Energy bounds for the spin-1 XX chain with period-doubling bonds

An infinite chain has spins Sₙ of length 1 (ħ = 1). A bond of type A adds SˣₙSˣₙ₊₁ + SʸₙSʸₙ₊₁ to H, and one of type B adds 0.5 (SˣₙSˣₙ₊₁ + SʸₙSʸₙ₊₁). The letters are those of the infinite word that A → AB, B → AA generates. Bound the ground-state energy per site, e.

Bounds are rounded outwards (lower ones down, upper ones up). Gaps come from the printed bounds.

The word begins ABAAABABABAAABAAABAAABAB. The letter counts transform by [[1, 2], [1, 0]], with leading eigenvalue 2, so A and B have frequencies 2/3 and 1/3. Counting longer words in the substituted ones gives theirs likewise. Share each term equally among the windows of three spins that hold it. H is the sum of the windows' operators, so e is at least the mean of their lowest levels.

bonds | frequency | operator | lowest level
AA | 1/3 | 0.5 (Sˣ₁Sˣ₂ + Sʸ₁Sʸ₂) + 0.5 (Sˣ₂Sˣ₃ + Sʸ₂Sʸ₃) | −√6/2 ≈ −1.2247
AB | 1/3 | 0.5 (Sˣ₁Sˣ₂ + Sʸ₁Sʸ₂) + 0.25 (Sˣ₂Sˣ₃ + Sʸ₂Sʸ₃) | −0.9248
BA | 1/3 | 0.25 (Sˣ₁Sˣ₂ + Sʸ₁Sʸ₂) + 0.5 (Sˣ₂Sˣ₃ + Sʸ₂Sʸ₃) | −0.9248

So e ≥ −1.0248.

On four spins equal shares give −1.0007. Shares may depend on the word, if they still add up along the chain. These optimized and rounded ones do better:

bonds | frequency | operator | lowest level
AAA | 1/6 | 0.25 (Sˣ₁Sˣ₂ + Sʸ₁Sʸ₂) + 0.5 (Sˣ₂Sˣ₃ + Sʸ₂Sʸ₃) + 0.25 (Sˣ₃Sˣ₄ + Sʸ₃Sʸ₄) | −1.1764
AAB | 1/6 | 0.25 (Sˣ₁Sˣ₂ + Sʸ₁Sʸ₂) + 0.75 (Sˣ₂Sˣ₃ + Sʸ₂Sʸ₃) + 0.25 (Sˣ₃Sˣ₄ + Sʸ₃Sʸ₄) | −1.4776
ABA | 1/3 | 0 | 0
BAA | 1/6 | 0.25 (Sˣ₁Sˣ₂ + Sʸ₁Sʸ₂) + 0.75 (Sˣ₂Sˣ₃ + Sʸ₂Sʸ₃) + 0.25 (Sˣ₃Sˣ₄ + Sʸ₃Sʸ₄) | −1.4776
BAB | 1/6 | 0.25 (Sˣ₁Sˣ₂ + Sʸ₁Sʸ₂) + Sˣ₂Sˣ₃ + Sʸ₂Sʸ₃ + 0.25 (Sˣ₃Sˣ₄ + Sʸ₃Sʸ₄) | −1.7885

So e ≥ −0.9867.

On five spins equal shares give −0.9829. These optimized and rounded ones do better:

bonds | frequency | operator | lowest level
AAAB | 1/6 | 0.25 (Sˣ₁Sˣ₂ + Sʸ₁Sʸ₂) + 0.45 (Sˣ₂Sˣ₃ + Sʸ₂Sʸ₃) + 0.5 (Sˣ₃Sˣ₄ + Sʸ₃Sʸ₄) + 0.1 (Sˣ₄Sˣ₅ + Sʸ₄Sʸ₅) | −1.50450
AABA | 1/6 | 0.05 (Sˣ₁Sˣ₂ + Sʸ₁Sʸ₂) + 0.15 (Sˣ₂Sˣ₃ + Sʸ₂Sʸ₃) + 0.15 (Sˣ₃Sˣ₄ + Sʸ₃Sʸ₄) + 0.1 (Sˣ₄Sˣ₅ + Sʸ₄Sʸ₅) | −0.52038
ABAA | 1/6 | 0.1 (Sˣ₁Sˣ₂ + Sʸ₁Sʸ₂) + 0.15 (Sˣ₂Sˣ₃ + Sʸ₂Sʸ₃) + 0.15 (Sˣ₃Sˣ₄ + Sʸ₃Sʸ₄) + 0.05 (Sˣ₄Sˣ₅ + Sʸ₄Sʸ₅) | −0.52038
ABAB | 1/6 | 0.1 (Sˣ₁Sˣ₂ + Sʸ₁Sʸ₂) + 0.2 (Sˣ₂Sˣ₃ + Sʸ₂Sʸ₃) + 0.4 (Sˣ₃Sˣ₄ + Sʸ₃Sʸ₄) + 0.05 (Sˣ₄Sˣ₅ + Sʸ₄Sʸ₅) | −0.87914
BAAA | 1/6 | 0.1 (Sˣ₁Sˣ₂ + Sʸ₁Sʸ₂) + 0.5 (Sˣ₂Sˣ₃ + Sʸ₂Sʸ₃) + 0.45 (Sˣ₃Sˣ₄ + Sʸ₃Sʸ₄) + 0.25 (Sˣ₄Sˣ₅ + Sʸ₄Sʸ₅) | −1.50450
BABA | 1/6 | 0.05 (Sˣ₁Sˣ₂ + Sʸ₁Sʸ₂) + 0.4 (Sˣ₂Sˣ₃ + Sʸ₂Sʸ₃) + 0.2 (Sˣ₃Sˣ₄ + Sʸ₃Sʸ₄) + 0.1 (Sˣ₄Sˣ₅ + Sʸ₄Sʸ₅) | −0.87914

So e ≥ −0.9681.

From above, cut the chain into blocks in symmetrized ground states, so that cut bonds average to zero. For example, open blocks have ground energies −1.414 for A, −0.707 for B, −3.575 for AAA, −2.956 for AAB, −3.086 for ABA and −2.353 for BAB. Optimized cuts give e ≤ −0.707 for blocks of up to 2 spins, −0.852 for 4, −0.873 for 6, −0.893 for 8 and −0.894 for 10. With up to six, the main blocks are ABAAA (38% of the spins), AAABA (38%) and AAA (17%). After 10 substitutions A and B become blocks of 1024 and 1024 spins that tile the chain with the frequencies of A and B. On them, matrix-product states of bond dimension 16 have energies of at most −960.63 and −960.63, so the mean energy over the mean length gives e ≤ −0.938.

In the optimized lower bounds below, each window may pass to the next any operator on their common spins, which can beat the shares printed above. A gap is the distance to −0.938, as a fraction of |e| ≈ 0.938.

spins | words | equal shares | gap | optimized | gap | time
3 | 3 | −1.0248 | 9.3% | −1.015 | 8.2% | 0.2 s
4 | 5 | −1.0007 | 6.7% | −0.984 | 4.9% | 0.7 s
5 | 6 | −0.9829 | 4.8% | −0.963 | 2.7% | 18 s

Hence −0.963 ≤ e ≤ −0.938. The lower bound comes from the optimized windows of five spins in this table, by a separate certificate that is not printed.